Consistent marginals for the spin-(3/2, ½) XYZ chain with a field along z

Each cell n ∈ ℤ has spins aₙ and bₙ of lengths 3/2 and ½ (ħ = 1), and

H = Σₙ [aˣₙbˣₙ + bˣₙaˣₙ₊₁ + 0.5 (aʸₙbʸₙ + bʸₙaʸₙ₊₁) − 0.5 (aᶻₙbᶻₙ + bᶻₙaᶻₙ₊₁) − 1.5 (aᶻₙ + bᶻₙ)].

Bound the ground-state energy per cell, e, by requiring a cluster's density matrix to look translation invariant.

Gaps and percentages come from the printed, rounded numbers, unless stated otherwise.

On the consecutive sites a₁, b₁, a₂, b₂, a₃ (written a₁…a₃), sharing each term equally among its copies gives

K = (1/2) (aˣ₁bˣ₁ + aˣ₂bˣ₂ + bˣ₁aˣ₂ + bˣ₂aˣ₃) + (1/4) (aʸ₁bʸ₁ + aʸ₂bʸ₂ + bʸ₁aʸ₂ + bʸ₂aʸ₃) − (1/4) (aᶻ₁bᶻ₁ + aᶻ₂bᶻ₂ + bᶻ₁aᶻ₂ + bᶻ₂aᶻ₃) − (1/2) (aᶻ₁ + aᶻ₂ + aᶻ₃) − (3/4) (bᶻ₁ + bᶻ₂),

whose translates add up to H. The sectors of K begin at −3.77940 for even parity of the number of steps down from all spins up and −3.387 for odd. So e ≥ −3.77940 (bounds are verified and rounded outwards). Averaged over translations, the true state has the same reduced density matrix (marginal) on a₁b₁a₂ and a₂b₂a₃, and minimizing ⟨K⟩ under that condition raises the bound to −3.77496. To see what matters, each row below requires one more operator to have the same mean on all its copies in the cluster. Each was picked for its gain and simplicity, from up to 13 tried at that step.

operator | copies' means in the previous optimal density matrix | e ≥ | part of the full gain so far | lost if only this row is dropped (from unrounded values)
(aᶻₙ)² | 2.238, 2.224, 2.238 | −3.77806 | 30% | 98%
aˣₙbˣₙ | −0.070, −0.049 | −3.77670 | 61% | 38%
bˣₙaˣₙ₊₁ | −0.043, −0.070 | −3.77502 | 99% | 38%

The multipliers of these conditions add terms that cancel between translates. Rounded, they give the certificate

K′ = 0.4 aˣ₁bˣ₁ + 0.6 aˣ₂bˣ₂ + 0.6 bˣ₁aˣ₂ + 0.4 bˣ₂aˣ₃ + 0.25 aʸ₁bʸ₁ + 0.25 aʸ₂bʸ₂ + 0.25 bʸ₁aʸ₂ + 0.25 bʸ₂aʸ₃ − 0.25 aᶻ₁bᶻ₁ − 0.25 aᶻ₂bᶻ₂ − 0.25 bᶻ₁aᶻ₂ − 0.25 bᶻ₂aᶻ₃ − 0.5 aᶻ₁ − 0.5 aᶻ₂ − 0.5 aᶻ₃ − 0.75 bᶻ₁ − 0.75 bᶻ₂ + 0.25 (aᶻ₁)² − 0.5 (aᶻ₂)² + 0.25 (aᶻ₃)².

The sectors of K′ begin at −3.77510 for even parity and −3.715 for odd. So e ≥ −3.77510. The last row's −3.77502 uses the multipliers before rounding, and the full −3.77496 uses all the conditions, in separate certificates.

Matrix-product states of bond dimension χ give e ≤ −3.77433 (χ = 2 to 32). The best product state found has −3.75000, so the correlation energy is about 0.02433. The table's three lower bounds impose no condition, equal means for the terms of H, and equal marginals. The gap from the third to −3.77433 is given relative to the correlation energy.

best cluster tried of each length | states | no condition | terms of H | marginals | gap | time
a₁b₁a₂ | 32 | −3.7832 | −3.7832 | −3.7832 | 36% | 0.02 s
a₁…b₂ | 64 | −3.788 | −3.7767 | −3.7767 | 9.7% | 0.03 s
a₁…a₃ | 256 | −3.77940 | −3.77533 | −3.77496 | 2.6% | 0.3 s
a₁…b₃ | 512 | −3.7808 | −3.77463 | −3.77457 | 0.99% | 2 s

Hence −3.77457 ≤ e ≤ −3.77433. The lower bound comes from the marginals on a₁…b₃, by a separate certificate that is not printed. On a₁…b₃, operators outside H close 20% of the gap left at −3.77463.

uncertified mean (a selection) | optimum on 5 spins | on 6 | trial state
aˣₙbˣₙ | −0.054 | −0.052 | −0.051
bˣₙaˣₙ₊₁ | −0.054 | −0.052 | −0.051
aʸₙbʸₙ | 0.046 | 0.046 | 0.046
bʸₙaʸₙ₊₁ | 0.046 | 0.046 | 0.046
aᶻₙbᶻₙ | 0.738 | 0.739 | 0.739
bᶻₙaᶻₙ₊₁ | 0.738 | 0.739 | 0.739
aᶻₙ | 1.491 | 1.492 | 1.492
bᶻₙ | 0.493 | 0.493 | 0.493

The optimum has entropy under 0.01 bits on a₁…a₃ but 0.08 on a₁b₁a₂, a drop that no translation-invariant state can have. On a₁…b₃ the drop is 0.073 bits.

With coefficient g on O = aᶻₙ + bᶻₙ, equal marginals within a₁…a₃ and freshly optimized trial states with χ ≤ 16 give:

g | e ≥ | e ≤ | product state | gap | ⟨O⟩ at the optimum | in the trial state
−0.375 | −1.7020 | −1.7007 | −1.6984 | 57% | 1.089 | 1.062
−0.75 | −2.3051 | −2.2991 | −2.2528 | 13% | 1.893 | 1.919
−1.5 | −3.77496 | −3.77433 | −3.75000 | 2.6% | 1.984 | 1.985
−2.25 | −5.26713 | −5.26695 | −5.25000 | 1.1% | 1.993 | 1.993
−3 | −6.763219 | −6.763151 | −6.750000 | 0.52% | 1.996 | 1.996